Whole electrons as constraints: the thioformaldehyde radical cation (H₂CS⁺) as the C–S bond stretches, (5e, 5o)

The model geometry is planar C2v, with these bond lengths in Å: C–S 1.59; each C–H 1.11. Angle: H1–C–H2 118°. From there C–S is set to r = 1.59, 3.2, 4 and 5.1 Å, the pieces moving rigidly. At each point H is the Coulomb Hamiltonian of 5 electrons in the 5 active orbitals of a ²B₂ CASSCF/cc-pVDZ solution, with 9 inner orbitals (6 a₁, 1 b₁, 2 b₂) kept full. This finite model is defined by its integrals in double precision, and its lower bounds say nothing about the continuum.

The active orbitals are rotated to diagonalize their Löwdin population on one side of the bond, A (C, H1 and H2), assigned to A if that exceeds ½, and made natural within each side. At 5.1 Å, A has orbitals 1 and 2 of these (C2v labels):
1 (b₁): C 2pπ
2 (a₁): on C; C 2p 76%, C 2s 20%
3 (a₁): S 3p
4 (b₁): S 3pπ
5 (b₂): S 3p

E(r) is H's lowest doublet eigenvalue, in millihartree (mEh) from −436.277 hartree, and the stretching energy is E(5.1 Å) − E(1.59 Å). Do the density-matrix lower bounds share out fractions of an electron, and what does it buy to forbid that?

Energy bounds are rounded outwards (lower ones down, upper ones up). The gaps and percentages that follow come from the printed numbers.

⟨H⟩ is linear in the one- and two-electron density matrices (the moments), so its minimum under conditions that every state obeys is a lower bound, here certified in interval arithmetic. The minimizing moments are called the optimum. With annihilators a, occupations n = a†a and their total N, ⟨B†B⟩ ≥ 0 for any linear combination B of monomials aa (D), a†a† (Q) or a†a (G). For aaa (T1) or a†aa (T2), the three-electron terms cancel in ⟨B†B + BB†⟩ ≥ 0. With S_z = S = 1/2, the sum rules are ⟨X(N↑ − 3)⟩ = ⟨X(N↓ − 2)⟩ = ⟨XS₊⟩ = 0 for X = 1 or a†a.

A count K, meaning a sum of occupations with integer coefficients, has integer eigenvalues, so ⟨(K − j)(K − j − 1)⟩ ≥ 0 for every whole j. This cut is linear in the moments. It says that if ⟨K⟩ has the fractional part f, then K's variance is at least f(1 − f), where G only asks for 0.

Full CI gives a numerically exact trial state Ψ, and a stretching energy of 196.62 mEh. Each lower bound below is followed by its gap to the trial energy, as a share of that. N_A counts the active electrons on A, and is listed by its mean and variance (rounded and uncertified). A ! marks a variance that no state could have.
r | E ≤ | N_A in Ψ | E ≥ by DQG | its N_A | E ≥ by DQG+T1+T2 | its N_A
1.59 Å | 0.443 | 1.686, 0.593 | −1.312 (0.89%) | 1.689, 0.577 | 0.383 (0.031%) | 1.687, 0.592
3.2 Å | 182.453 | 1.917, 0.085 | 166.92 (7.9%) | 1.740, 0.055 ! | 174.87 (3.9%) | 1.760, 0.066 !
4 Å | 193.969 | 1.992, 0.009 | 174.48 (9.9%) | 1.726, 0.010 ! | 182.14 (6.0%) | 1.734, 0.018 !
5.1 Å | 197.063 | 2.000, 0.000 | 172.0 (13%) | 1.701, 0.006 ! | 179.99 (8.7%) | 1.703, 0.010 !
So at 5.1 Å, DQG and DQG+T1+T2 share the charge between the sides as no state or mixture of states could.

At 5.1 Å, Ψ has the leading weights |11111⟩ 0.9998, |10211⟩ 0.0002 (digits are occupations), and the mean occupations 1.00, 1.00, 1.00, 1.00, 1.00. The DQG optimum has 0.67, 1.03, 1.14, 1.15, 1.01. A search over coefficients 0 and ±1 now adds, at first one at a time, cuts that are violated by over 0.001 (n with no arrow counts both spins). Each line describes the optimum under the cuts above it, only the first few are shown, and a sum marked ≈ was taken before rounding. From DQG, each line's cut is the best of up to six tried, except an opening one for N_A.

From DQG, where E ≥ 172.0:
K = N_A = n₁ + n₂ has the mean 0.668 + 1.033 ≈ 1.701 and, from its terms' variances and covariances, the variance 0.230 + 0.164 + 2(−0.194) ≈ 0.006, below 0.701×0.299 = 0.210 (in Ψ, 2.000 and 0.000). Imposing ⟨(K − 1)(K − 2)⟩ ≥ 0 gives E ≥ 197.051, with 99.95% of the gap closed.

From DQG+T1+T2, where E ≥ 179.99:
K = N_A = n₁ + n₂ has the mean 1.703 and the variance 0.010, below 0.703×0.297 = 0.209 (in Ψ, 2.000 and 0.000). Imposing ⟨(K − 1)(K − 2)⟩ ≥ 0 gives E ≥ 197.060, with 99.98% of the gap closed.

At 3.2 Å, the orbitals are 1 [C 2pπ, b₁], 2 [on C, a₁], 3 [S 3p, a₁], 4 [S 3pπ, b₁] and 5 [S 3p, b₂], with the first 2 on A. Ψ has the leading weights |11111⟩ 0.907, |10211⟩ 0.077, |01121⟩ 0.0097, |12011⟩ 0.0042, and the mean occupations 0.99, 0.93, 1.07, 1.01, 1.00. The DQG optimum has 0.83, 0.91, 1.13, 1.13, 1.00.

From DQG, where E ≥ 166.92:
K = N_A = n₁ + n₂ has the mean 0.830 + 0.910 ≈ 1.740 and, from its terms' variances and covariances, the variance 0.145 + 0.156 + 2(−0.123) ≈ 0.055, below 0.740×0.260 = 0.192 (in Ψ, 1.917 and 0.085). Imposing ⟨(K − 1)(K − 2)⟩ ≥ 0 gives E ≥ 177.56, with 68% of the gap closed.
K = n₁↓ + n₄ + n₅ − n₂ − n₃ has the mean 0.664 and the variance 0.184, below 0.664×0.336 = 0.223 (in Ψ, 0.670 and 0.223). Imposing ⟨K(K − 1)⟩ ≥ 0 gains next to nothing.

From DQG+T1+T2, where E ≥ 174.87:
K = N_A = n₁ + n₂ has the mean 1.760 and the variance 0.066, below 0.760×0.240 = 0.182 (in Ψ, 1.917 and 0.085). Imposing ⟨(K − 1)(K − 2)⟩ ≥ 0 gives E ≥ 180.593, with 75% of the gap closed.

The lower bounds after up to 23 such cuts each (at most 12 a round), with the share of each gap that the cut for N_A alone closes, and that all of them close (– if the search found none violated by over 0.001, or there was no gap):
r | DQG and cuts | N_A alone | all cuts | DQG+T1+T2 and cuts | N_A alone | all cuts
1.59 Å | −1.312 (0.89%) | – | – | 0.383 (0.031%) | – | –
3.2 Å | 177.60 (2.5%) | 68% (E ≥ 177.56) | 69% | 180.593 (0.95%) | 75% (E ≥ 180.593) | 75%
4 Å | 193.497 (0.24%) | 98% (E ≥ 193.497) | 98% | 193.844 (0.064%) | 99% (E ≥ 193.844) | 99%
5.1 Å | 197.051 (0.0061%) | 99.95% (E ≥ 197.051) | 99.95% | 197.060 (0.0015%) | 99.98% (E ≥ 197.060) | 99.98%

At 5.1 Å, DQG with cuts (0.3 s, the whole search included) is tighter than DQG+T1+T2 without (0.6 s). In this orbital space the stretching energy is at least 172.0 − 0.443 = 171.557 mEh by DQG, and at least 197.060 − 0.443 = 196.617 by DQG+T1+T2 and cuts.